Bose–Hubbard model on the square–octagon lattice at filling 2

Each site of the infinite square–octagon lattice (the 4.8.8 tiling, whose squares are joined by link bonds) holds any number of bosons, n = b†b. A site has 2 square bonds and 1 link bond.
H = −Σ_square K_ij − 0.1 Σ_link K_ij + Σ u_i, with K_ij = b_i†b_j + h.c. and u = 20n(n − 1).
Bound e, the lowest energy per site at mean density ⟨n⟩ = 2.

Bounds and percentage ranges are rounded outwards (lower ends down, upper ends up). Gaps and other percentages come from the printed numbers.

Anderson's bound writes H as a sum of overlapping cluster Hamiltonians h, each at least its lowest level. A chemical potential handles the density: replacing u by v = u − 44n shifts e by −88. Each h conserves N = Σ n, so small N can be diagonalized (levels at or near the minimum are rounded down, to certified floors). For the tail of large N, h is bounded by a sum of one-site floors, since ±K_ij ≤ n_i + n_j.
A square bond has h = −K₁₂ + (10/21)(v₁ + v₂). On |2, 2⟩, |3, 1⟩, |4, 0⟩ (symmetrized) it is [−320/7, −2√3, 0; −2√3, −80/3, −2; 0, −2, 640/21]. For N = 0…4 the lowest levels are 0, −21.9524, −42.1125, −45.8842, −46.3263. For whole n the floor is (200/21)n² − (661/21)n ≥ 20n − 481/7 on each end, so h ≥ 20N − 962/7, which is at least −37.42858 from N = 5 on.
A link bond has 0.1 times the h of a square bond.
So e ≥ 88 − 46.3263 + 1/2 × (−4.63263) ≥ 39.3573.

Trial states bound e from above. The best Gutzwiller product of one-site states that was found has n = 2. On-site energy 40 and hopping 0 give e ≤ 40.0000. Products of clusters of 2 sites, holding 1/2 of the square bonds, give 39.8511. Those of 4 sites, holding all the square bonds, give 39.6951.

In the table, a cluster's bonds first have equal weights within a class, each with its share of its ends. Then each u, n and bond gets its own weight. The chemical potential is optimized for every entry. Sectors up to the listed N (lower for a row's smaller clusters) are certified one by one, on symmetric states, which hold the lowest level by Perron–Frobenius. A star is all the bonds at one site. A double star is a bond and every bond that touches it. 'With all neighbours' adds every adjacent site, and all bonds among them. An asterisk means that the tail's floor is reached, so a higher N could do better. Gaps from the reweighted bounds to 39.6951 are relative to T = 0.619, the size of the hopping energy in the cluster product.
clusters | sites | N ≤ | states in the largest sector | e ≥ (equal) | e ≥ (reweighted) | gap | seconds
bonds | 2, 2 | 24 | 13 | 39.3573 | 39.3573 | 55% | 0.2
stars | 4 | 18 | 715 | 39.5908 | 39.6611 | 5.5% | 1
4-rings + link bonds | 4, 2 | 12 | 72 | 39.6486 | 39.6503 | 7.2% | 0.08
double stars | 6, 6 | 26 | 85008 | 39.6088 | 39.6902* | 0.79% | 250
bonds with all neighbours | 6, 6 | 26 | 85008 | 39.6407 | 39.6915* | 0.58% | 160

For the bonds with all neighbours, leaving the weights of n, of u or of the bonds unoptimized gives 39.6584, 39.6461 or 39.6763. With all weights free, also making equivalent sites agree on every P(n) up to n = 5 gives 39.6928. Thus 39.6928 ≤ e ≤ 39.6951, and the Gutzwiller bound is too high by 49% to 50% of T.

With the hopping scaled by s, using reweighted stars:
s | e ≥ | Gutzwiller e ≤ | its largest |⟨b⟩|
1/4 | 39.9805 | 40.0000 | 0
1/2 | 39.9197 | 40.0000 | 0
3/4 | 39.8142 | 40.0000 | 0
5/4 | 39.4582 | 40.0000 | 0
3/2 | 39.2042 | 40.0000 | 0
2 | 38.5425 | 39.9915 | 0.32
As e is concave in s, the true hopping energy at s = 1 is at least (39.4582 − 39.6951)/0.25 = −0.9476 and at most (39.6951 − 39.8142)/0.25 = −0.4764.